Certifying the spin gap of a C₁₂H₁₂ non-Kekulé diradical with one square in the Pariser–Parr–Pople model

The molecule is C₁₂H₁₂, with the SMILES [CH2]C=CC=CC1=CC(C=C[CH2])=C1. Its 12 carbons, numbered in that order, have one π orbital each, and the 12 bonds are 1–2–…–11, 6–12 and 8–12. The Hamiltonian is H = −t Σ hᵢⱼ + U Σ nᵢ↑nᵢ↓ + Σ Vᵢⱼ(nᵢ − 1)(nⱼ − 1), where hᵢⱼ = Σσ (c†ᵢσ cⱼσ + h.c.) hops along a bond. Here t = 2.4 eV and U = 11.26 eV. The geometry is idealized as flat, with bonds of 1.4 Å, regular rings, radial bonds from the rings and 120° angles in the chains; 1–2–3–4, 2–3–4–5, 3–4–5–6, 4–5–6–7, 12–8–9–10 and 8–9–10–11 are trans. The last sum has each pair of atoms once. At r Å apart, Vᵢⱼ is Ohno's form U/√(1 + (Ur/14.4)²) rounded to 0.01 eV, which at the shortest distances gives 7.59 eV at 1.40 Å, 6.11 eV at 1.98 Å and 5.25 eV at 2.425 Å.

For 12 π electrons in this finite lattice model, E(S) is the lowest energy with total spin S. Which spin lies lowest, and by how much?

Bounds are rounded outwards (lower ones down, upper ones up). Gaps and ratios come from the rounded numbers.

The Hückel levels are ±5.534, ±4.228, ±3.545, ±2.549, ±1.249 and 0 (twice) eV, so 12 free electrons leave an open shell, with two in the two orbitals at 0 eV. That level is spanned by |1⟩ − |3⟩ + |5⟩ − |7⟩ + |9⟩ − |11⟩ and |7⟩ − |12⟩. Atoms 1, 3, 5, 7, 9, 11 and 12 form one sublattice, against five in the other, so Ovchinnikov's rule suggests S = 1. The table has the first four of the seven possible spins.

S | multiplets | free electrons | E(S) ≤ (Lanczos vector)
0 | 226,512 | −34.21 | −23.809
1 | 382,239 | −34.21 | −24.204
2 | 196,625 | −31.71 | −22.277
3 | 44,044 | −26.61 | −18.476

The trial states suggest Δ = E(0) − E(1) ≈ 0.395 eV, but a positive lower bound on Δ needs a lower bound on E(0) above −24.204 eV. We minimize ⟨H⟩ over moments for which ⟨A†B⟩ is a positive semidefinite matrix, and verify the dual solution in interval arithmetic. The sector enters as ⟨A†Z⟩ = 0 for Z = Σnᵢ − 12 and the total Sᶻ − S and S⁺, which annihilate a multiplet's top state. Moments are averaged over particle–hole conjugation. Rung 0 draws A and B from 1, cᵢσ, nᵢ, nᵢ↑nᵢ↓, cᵢ↑cᵢ↓ and the spins Sᵢ, and each later rung adds a family, all together with adjoints, spin-rotated images and i ↔ j.

rung | added | moments | seconds | E(0) ≥ | E(1) ≥ | Δ ≥ | Δ ≤
0 | – | 311 and 552 | 0.5 | −34.210 | −34.210 | −10.006 | 10.401
1 | nᵢ↓cᵢ↑ on the 12 atoms | 408 and 750 | 0.7 | −28.950 | −28.531 | −4.746 | 4.722
2 | c†ᵢσ cⱼσ′ and cᵢσ cⱼσ′ on the 12 bonds | 876 and 1865 | 5.4 | −26.292 | −25.656 | −2.088 | 1.847
3 | Sᶻᵢcⱼ↑ + S⁻ᵢcⱼ↓ on the 12 bonds | 1220 and 2553 | 14 | −25.479 | −25.221 | −1.275 | 1.412
4 | nᵢcⱼ↑ on the 12 bonds | 1772 and 3669 | 35 | −25.063 | −24.887 | −0.859 | 1.078

No rung proves Δ > 0: the last leaves 1.254 eV between the bounds on E(0), which is 3.2 times the expected gap. The differences of each rung's two lower bounds, −0.419, −0.636, −0.258 and −0.176 eV from rung 1 on, are only estimates, and rungs 1, 2, 3 and 4 have the sign opposite to the trial states'.

Fixing Sᶻ = 0 alone could never prove this order, since the triplet has such a component too. At rung 2 the bound with no condition on the spin is −26.367 eV, against −26.292 eV for S = 0.

Some uncertified moments at rung 4, beside the trial states', are:

moment | S = 0, optimum | S = 0, trial | S = 1, optimum | S = 1, trial
⟨Sᶻ₁⟩ | 0.000 | 0.000 | 0.134 | 0.124
⟨Sᶻ₂⟩ | 0.000 | 0.000 | −0.034 | −0.047
⟨Sᶻ₃⟩ | 0.000 | 0.000 | 0.125 | 0.147
⟨Sᶻ₄⟩ | 0.000 | 0.000 | −0.030 | −0.072
⟨Sᶻ₅⟩ | 0.000 | 0.000 | 0.106 | 0.161
⟨Sᶻ₆⟩ | 0.000 | 0.000 | −0.036 | −0.094
⟨Sᶻ₇⟩ | 0.000 | 0.000 | 0.271 | 0.314
⟨Sᶻ₈⟩ | 0.000 | 0.000 | −0.040 | −0.087
⟨h₁₂⟩ | 1.523 | 1.505 | 1.533 | 1.611
⟨h₂₃⟩ | 1.010 | 1.037 | 0.995 | 0.911
⟨h₃₄⟩ | 1.266 | 1.105 | 1.269 | 1.334
⟨h₄₅⟩ | 1.196 | 1.343 | 1.178 | 1.115
⟨h₅₆⟩ | 1.141 | 0.857 | 1.139 | 1.127
⟨h₆₇⟩ | 0.918 | 1.008 | 0.909 | 0.898
⟨h₆,₁₂⟩ | 0.927 | 1.015 | 0.915 | 0.907
⟨h₇₈⟩ | 0.877 | 0.822 | 0.878 | 0.838
electrons per orbital at −2.549 | 1.923 | 1.906 | 1.914 | 1.896
electrons per orbital at −1.249 | 1.806 | 1.733 | 1.777 | 1.782
electrons per orbital at 0.000 | 1.000 | 1.000 | 1.000 | 1.000
electrons per orbital at 1.249 | 0.194 | 0.267 | 0.223 | 0.218

For the plain Hubbard model on the same graph, in units of t, the first rungs give these lower bounds on Δ.

model | E(1) ≤ | E(0) ≤ | difference | rung 1 | rung 2 | rung 3
Hubbard, U = 1t | −11.666 | −11.589 | 0.077 | −0.365 | −0.360 | −0.129
Hubbard, U = 2t | −9.537 | −9.396 | 0.141 | −0.754 | −0.718 | −0.264
Hubbard, U = 4t | −6.585 | −6.408 | 0.177 | −1.233 | −1.147 | −0.411